Free fermions in disguise: an open chain of seven spins with multi-spin terms

Each site has a spin ½ with Pauli matrices X, Y, Z, and a string is a product of these. Enclose the lowest eigenvalue E₀ of
  (a) H = −X₁ − Z₁X₂ − Z₁Z₂X₃ − Z₁Z₂Z₃X₄ − Z₃Z₄X₅ − Z₄Z₅X₆ − Z₅Z₆X₇
  (b) H = −X₁ − 2Z₁X₂ − Z₁Z₂X₃ − 2Z₁Z₂Z₃X₄ − Z₃Z₄X₅ − 2Z₄Z₅X₆ − Z₅Z₆X₇
  (c) H = −X₁ − 2Z₁X₂ − Z₁Z₂X₃ − Z₁Z₂Z₃X₄ − 2Z₃Z₄X₅ − Z₄Z₅X₆ − Z₅Z₆X₇
  (d) H = −X₁ − 2Z₁X₂ − 2Z₁Z₂X₃ − Z₁Z₂Z₃X₄ − Z₃Z₄X₅ − Z₄Z₅X₆ − 2Z₅Z₆X₇

Bounds, including intermediate ones, are rounded outwards (lower ones down, upper ones up), and the gap to the next level is rounded down. Percentages come from the rounded numbers as printed.

(a) A sum Σ aP of mutually anticommuting strings squares to Σ a², so it is at least −√(Σ a²). Splitting the terms into such groups,
  −X₁ − Z₁X₂ − Z₁Z₂X₃ − Z₁Z₂Z₃X₄ ≥ −√(1 + 1 + 1 + 1) = −2
  −Z₃Z₄X₅ − Z₄Z₅X₆ − Z₅Z₆X₇ ≥ −√(1 + 1 + 1) = −√3
and E₀ ≥ −2 − √3 ≥ −3.7321.

Among earlier terms, the j-th anticommutes with just those from number k on, where k = 1, 1, 1, 3, 4, 5 for j = 2 to 7. As k never falls, the anticommutation graph is a unit interval graph, with no claw and no chordless cycle beyond triangles. By the theorem of Fendley and of Elman, Chapman and Flammia, the levels are then all the sums Σ ±ε, where the 1/ε² are the roots of Q(u), the sum over commuting subsets of terms of Π(−u·coefficient²). Let Qⱼ be Q for the first j terms. A subset either omits the j-th term or omits its neighbours. From Q₀ = 1,
  Q₁ = Q₀ − uQ₀ = 1 − u
  Q₂ = Q₁ − uQ₀ = 1 − 2u
  Q₃ = Q₂ − uQ₀ = 1 − 3u
  Q₄ = Q₃ − uQ₀ = 1 − 4u
  Q₅ = Q₄ − uQ₂ = 1 − 5u + 2u²
  Q₆ = Q₅ − uQ₃ = 1 − 6u + 5u²
  Q₇ = Q₆ − uQ₄ = 1 − 7u + 9u²
So x = ε² is a root of x² − 7x + 9:
  ε² = 7/2 − √13/2, so 1.302 < ε < 1.303
  ε² = 7/2 + √13/2, so 2.302 < ε < 2.303

Hence E₀ ≥ −1.303 − 2.303 = −3.606 and E₀ ≤ −3.604, with a gap of at least 2.604 to the next distinct level. Numerically (uncertified) E₀ ≈ −3.6056, so the first bound was 3.5% too low.

(b) Grouping the terms,
  −X₁ − 2Z₁X₂ − Z₁Z₂X₃ − 2Z₁Z₂Z₃X₄ ≥ −√(1 + 4 + 1 + 4) = −√10
  −Z₃Z₄X₅ − 2Z₄Z₅X₆ − Z₅Z₆X₇ ≥ −√(1 + 4 + 1) = −√6
and E₀ ≥ −√6 − √10 ≥ −5.6118.

From Q₀ = 1,
  Q₁ = Q₀ − uQ₀ = 1 − u
  Q₂ = Q₁ − 4uQ₀ = 1 − 5u
  Q₃ = Q₂ − uQ₀ = 1 − 6u
  Q₄ = Q₃ − 4uQ₀ = 1 − 10u
  Q₅ = Q₄ − uQ₂ = 1 − 11u + 5u²
  Q₆ = Q₅ − 4uQ₃ = 1 − 15u + 29u²
  Q₇ = Q₆ − uQ₄ = 1 − 16u + 39u²
So x = ε² is a root of x² − 16x + 39 = (x − 13)(x − 3):
  ε² = 13, so ε = √13
  ε² = 3, so ε = √3

Hence E₀ = −√3 − √13 ≈ −5.3376, with a gap of at least 3.464 to the next distinct level. Numerically E₀ ≈ −5.3376, so the first bound was 5.1% too low.

(c) Grouping the terms,
  −X₁ − 2Z₁X₂ − Z₁Z₂X₃ − Z₁Z₂Z₃X₄ ≥ −√(1 + 4 + 1 + 1) = −√7
  −2Z₃Z₄X₅ − Z₄Z₅X₆ − Z₅Z₆X₇ ≥ −√(4 + 1 + 1) = −√6
and E₀ ≥ −√6 − √7 ≥ −5.0953.

From Q₀ = 1,
  Q₁ = Q₀ − uQ₀ = 1 − u
  Q₂ = Q₁ − 4uQ₀ = 1 − 5u
  Q₃ = Q₂ − uQ₀ = 1 − 6u
  Q₄ = Q₃ − uQ₀ = 1 − 7u
  Q₅ = Q₄ − 4uQ₂ = 1 − 11u + 20u²
  Q₆ = Q₅ − uQ₃ = 1 − 12u + 26u²
  Q₇ = Q₆ − uQ₄ = 1 − 13u + 33u²
So x = ε² is a root of x² − 13x + 33:
  ε² = 13/2 − √37/2, so 1.859 < ε < 1.86
  ε² = 13/2 + √37/2, so 3.088 < ε < 3.089

Hence E₀ ≥ −1.86 − 3.089 = −4.949 and E₀ ≤ −4.947, with a gap of at least 3.718 to the next distinct level. Numerically E₀ ≈ −4.9486, so the first bound was 3.0% too low.

(d) Grouping the terms,
  −X₁ − 2Z₁X₂ − 2Z₁Z₂X₃ − Z₁Z₂Z₃X₄ ≥ −√(1 + 4 + 4 + 1) = −√10
  −Z₃Z₄X₅ − Z₄Z₅X₆ − 2Z₅Z₆X₇ ≥ −√(1 + 1 + 4) = −√6
and E₀ ≥ −√6 − √10 ≥ −5.6118.

From Q₀ = 1,
  Q₁ = Q₀ − uQ₀ = 1 − u
  Q₂ = Q₁ − 4uQ₀ = 1 − 5u
  Q₃ = Q₂ − 4uQ₀ = 1 − 9u
  Q₄ = Q₃ − uQ₀ = 1 − 10u
  Q₅ = Q₄ − uQ₂ = 1 − 11u + 5u²
  Q₆ = Q₅ − uQ₃ = 1 − 12u + 14u²
  Q₇ = Q₆ − 4uQ₄ = 1 − 16u + 54u²
So x = ε² is a root of x² − 16x + 54:
  ε² = 8 − √10, so 2.199 < ε < 2.2
  ε² = 8 + √10, so 3.34 < ε < 3.341

Hence E₀ ≥ −2.2 − 3.341 = −5.541 and E₀ ≤ −5.539, with a gap of at least 4.398 to the next distinct level. Numerically E₀ ≈ −5.5405, so the first bound was 1.3% too low.